Moment hierarchy for the spin-1/2 Heisenberg model on the bilayer Lieb lattice, J = (1, 1, 1)

Spins 1/2 sit on the infinite bilayer Lieb lattice. Its 2D cell has six sites (A1, A2, B1 to B4), and B1(0,1) is B1 shifted by (0,1) cells. Each cell's eleven bonds form three symmetry classes:
class 1, J₁ = 1: A1–B1, A1–B1(0,1), A1–B3, A1–B3(−1,0), A2–B2, A2–B2(0,1), A2–B4, A2–B4(−1,0) (in a layer, making separate nets)
class 2, J₂ = 1: A1–A2 (rungs, making dimers)
class 3, J₃ = 1: B1–B2, B3–B4 (rungs, making dimers)
H = Σ J Sᵢ·Sⱼ counts each bond once, with ħ = 1. Bound the ground-state energy per site, e.

Bounds and proved ranges are rounded outwards (lower ends down, upper ends up), and a tiny safety margin can shift even round values. Gaps and percentages come from the printed numbers.

Let c₁, c₂, c₃ be the means of ⟨S·S⟩ over each class. Then e = (4/3)c₁ + (1/6)c₂ + (1/3)c₃. Squares give a first bound. Their four-spin terms cancel by S×S = iS, and an unbonded pair is given its extreme S·S.
Let S be A1's spin, and L₁ the sum over B1, B1(0,1), B3, B3(−1,0) and L₂ the spin of A2. For U = −3.4 S − 0.5 L₁ − 0.4 L₂ + iS×(L₁ + 0.8 L₂) and V = 1.7 + S·(L₁ + 0.8 L₂),
  0 ≤ U†·U + V² = 11.56 + 11.6 S·L₁ + 9.6 S·L₂ + L₁² + 1.6 L₁·L₂ + 0.64 L₂².
On average S·L₁ = 4c₁, S·L₂ = c₂, L₁² ≤ 6, L₁·L₂ ≤ 1 and L₂² = 0.75, so 46.4 c₁ + 9.6 c₂ ≥ −19.64.
Let S be B1's spin, and L₁ the sum over A1, A1(0,−1) and L₃ the spin of B2. For U = −2.1 S − 0.4 L₁ − 0.5 L₃ + iS×(0.7 L₁ + L₃) and V = 1 + S·(0.7 L₁ + L₃),
  0 ≤ U†·U + V² = 4.3075 + 4.97 S·L₁ + 6.3 S·L₃ + 0.5275 L₁² + 1.45 L₁·L₃ + L₃².
On average S·L₁ = 2c₁, S·L₃ = c₃, L₁² ≤ 2, L₁·L₃ ≤ 0.5 and L₃² = 0.75, so 9.94 c₁ + 6.3 c₃ ≥ −6.8375.
Multiplying by 0.0174 and 0.05291 and adding gives e ≥ −0.70351 + R, with the remainder R = 0.00005 c₁ − 0.00038 c₂ + 0.0000004 c₃ (rounded away from zero). Since c₁ ≥ −3/4, c₂ ≤ 1/4 and c₃ ≥ −3/4, R ≥ −0.00014. So e ≥ −0.7037.

Any state bounds e from above. These repeat a unit along the given cell vectors, perhaps with commuting or disjoint gates on top, so that interval arithmetic can evaluate them on the infinite lattice.
optimized unit | repeated by | e ≤
six unentangled spins | (1,0) (0,1) | −0.4583
six spins with 11 commuting gates exp(−iθSᶻSᶻ), one a bond, in local axes | (1,0) (0,1) | −0.5940
one 12-site cluster | (1,0) (0,2) | −0.5793
one 16-site and one 8-site cluster joined by five 4-site gates | (2,−2) (1,1) | −0.6150

The matrix ⟨P†Q⟩ over any list of operators is positive semidefinite in every state. A ground state averaged over symmetries keeps its energy, so entries can be equated under translations and 16 point operations, and many vanish or coincide by spin symmetries and time reversal. Optimizing over the remaining entries, or moments, is a semidefinite program, whose dual certificate is verified in interval arithmetic. Lists are centred on A1 and B1, with 1 included, and reach is the sum of an operator's sites' distances from the centre, in bonds. For example, with A1, B1, A2 as sites 0 to 2, the matrix's real part, summed over components, includes
P \ Q | S₀ | S₁ | S₂ | iS₀×S₁ | iS₀×S₂
S₀ | 3/4 | c₁ | c₂ | −c₁ | −c₂
S₁ | c₁ | 3/4 | ⟨S₁·S₂⟩ | c₁ | 0
S₂ | c₂ | ⟨S₁·S₂⟩ | 3/4 | 0 | c₂
iS₀×S₁ | −c₁ | c₁ | 0 | 3/8 − (1/2)c₁ | (1/2)⟨S₁·S₂⟩
iS₀×S₂ | −c₂ | 0 | c₂ | (1/2)⟨S₁·S₂⟩ | 3/8 − (1/2)c₂

rung | operators added (how many at each centre) | moments | e ≥ | relative gap to −0.6150 | uncertified c₁, c₂, c₃ | seconds
1 | Sᵢ to reach 1 (6+4) | 7 | −1.3751 | 124% | −0.75, −0.75, −0.75 | <0.1
2 | Sᵢ to reach 5 (78+72) | 98 | −1.3751 | 124% | −0.75, −0.75, −0.75 | <0.1
3 | Sᵢ·Sⱼ on bonds to reach 5 (37+31) | 170 | −0.9227 | 50% | −0.50, −0.42, −0.57 | 0.1
4 | Sᵢ×Sⱼ on bonds to reach 7 (73+61) | 443 | −0.6560 | 6.7% | −0.34, −0.30, −0.47 | 0.6
5 | rank-2 SᵢSⱼ on bonds to reach 5 (37+31) | 443 | −0.6560 | 6.7% | −0.34, −0.30, −0.47 | 0.6
6 | products of spins two steps apart to reach 2 (54+33) | 863 | −0.6467 | 5.2% | −0.33, −0.30, −0.48 | 1
7 | three-spin products to reach 3 (88+52) | 1393 | −0.6414 | 4.3% | −0.32, −0.31, −0.47 | 3
8 | Sᵢ to reach 6 (110+106); Sᵢ·Sⱼ on bonds to reach 7 (73+61); Sᵢ×Sⱼ on bonds to reach 11 (173+159); rank-2 SᵢSⱼ on bonds to reach 7 (73+61); products of spins two steps apart to reach 6 (336+258); three-spin products to reach 4 (104+60) | 4436 | −0.6372 | 3.6% | −0.32, −0.32, −0.47 | 63
Rank 2 is the symmetric traceless part of the tensor product, and pairs two steps apart get all three products. Three-spin products live on connected triples, as Sᵢ(Sⱼ·Sₖ) and Sᵢ·(Sⱼ×Sₖ). The levels of a two-arm star require c₁ + c₃ ≥ −1, but rungs 1, 2 and 3 have −1.50, −1.50 and −1.07. Rung 4 has −0.81. Here and below, a list inherits the bound of any list that it contains, where that is higher than its own solve gave.

Starting from rung 7's −0.6414, each group of operators is either dropped or extended by one shell, and the extensions' gains were used to choose rung 8:
operators | e ≥ if dropped | next reach (how many) | moments | e ≥ if extended
Sᵢ | −0.6493 | 6 (110+106) | 1674 | −0.6412
Sᵢ·Sⱼ on bonds | −0.6415 | 7 (73+61) | 1533 | −0.6414
Sᵢ×Sⱼ on bonds | −0.6518 | 9 (113+109) | 1733 | −0.6408
rank-2 SᵢSⱼ on bonds | −0.6414 | 7 (73+61) | 1533 | −0.6414
products of spins two steps apart | −0.6435 | 4 (144+126) | 1983 | −0.6398
three-spin products | −0.6467 | 4 (104+60) | 1531 | −0.6412
Dropping Sᵢ×Sⱼ on bonds costs most, 0.0104 or 39% of that rung's gap. Of the extensions that were run, that of products of spins two steps apart gains most, 0.0016 or 6.1% of that rung's gap. Adding Sᵢ·Sⱼ on bonds gained 0.4524 at first, but only 0.0001 of that is lost by dropping them now.

Rung 8 raises the −0.7037 worked out above to −0.6372, with a separate certificate that isn't printed. So −0.6372 ≤ e ≤ −0.6150, which is 0.1567 to 0.1789 below the unentangled state's −0.4583. Quantum Monte Carlo on 864 sites at temperature 1/40 gives an uncertified −0.6229 ± 0.0001, 64% of the way from the lower bound to the upper. Minimizing and maximizing a mean under rung 7 and e ≤ −0.6150 bounds it too.
symmetry-averaged mean | rung 8, uncertified | best trial state | proved range
c₁ | −0.320 | −0.310 | −0.358 to −0.251
c₂ | −0.318 | −0.316 | −0.504 to −0.112
c₃ | −0.472 | −0.446 | −0.604 to −0.307
S·S on A1–B2 (2 steps) | 0.209 | not run | 0.145 to 0.240
S·S on A1–A1(1,0) (2 steps) | 0.164 | not run | 0.038 to 0.235
S·S on A1–B1(1,0) (3 steps) | −0.149 | not run | −0.250 to 0.032
S·S on A1–A2(1,0) (3 steps) | −0.156 | not run | not run
S·S on A1–B2(1,0) (4 steps) | 0.147 | not run | not run

At other values of the spin S, rung 7 and a state with commuting gates, its repeating unit and angles chosen afresh for each row, give these bounds, beside the rung's uncertified means, all divided by S²:
S | e/S² ≥ | e/S² ≤ | relative gap | c₁ | c₂ | c₃ | S·S on A1–B2
1 | −2.1720 | −2.0883 | 4.0% | −1.15 | −1.11 | −1.37 | 0.91
3/2 | −2.0517 | −1.9998 | 2.6% | −1.10 | −1.07 | −1.23 | 0.94
2 | −1.9943 | −1.9568 | 1.9% | −1.07 | −1.05 | −1.16 | 0.96
5/2 | −1.9607 | −1.9315 | 1.5% | −1.06 | −1.04 | −1.13 | 0.97
3 | −1.9387 | −1.9147 | 1.3% | −1.05 | −1.03 | −1.11 | 0.97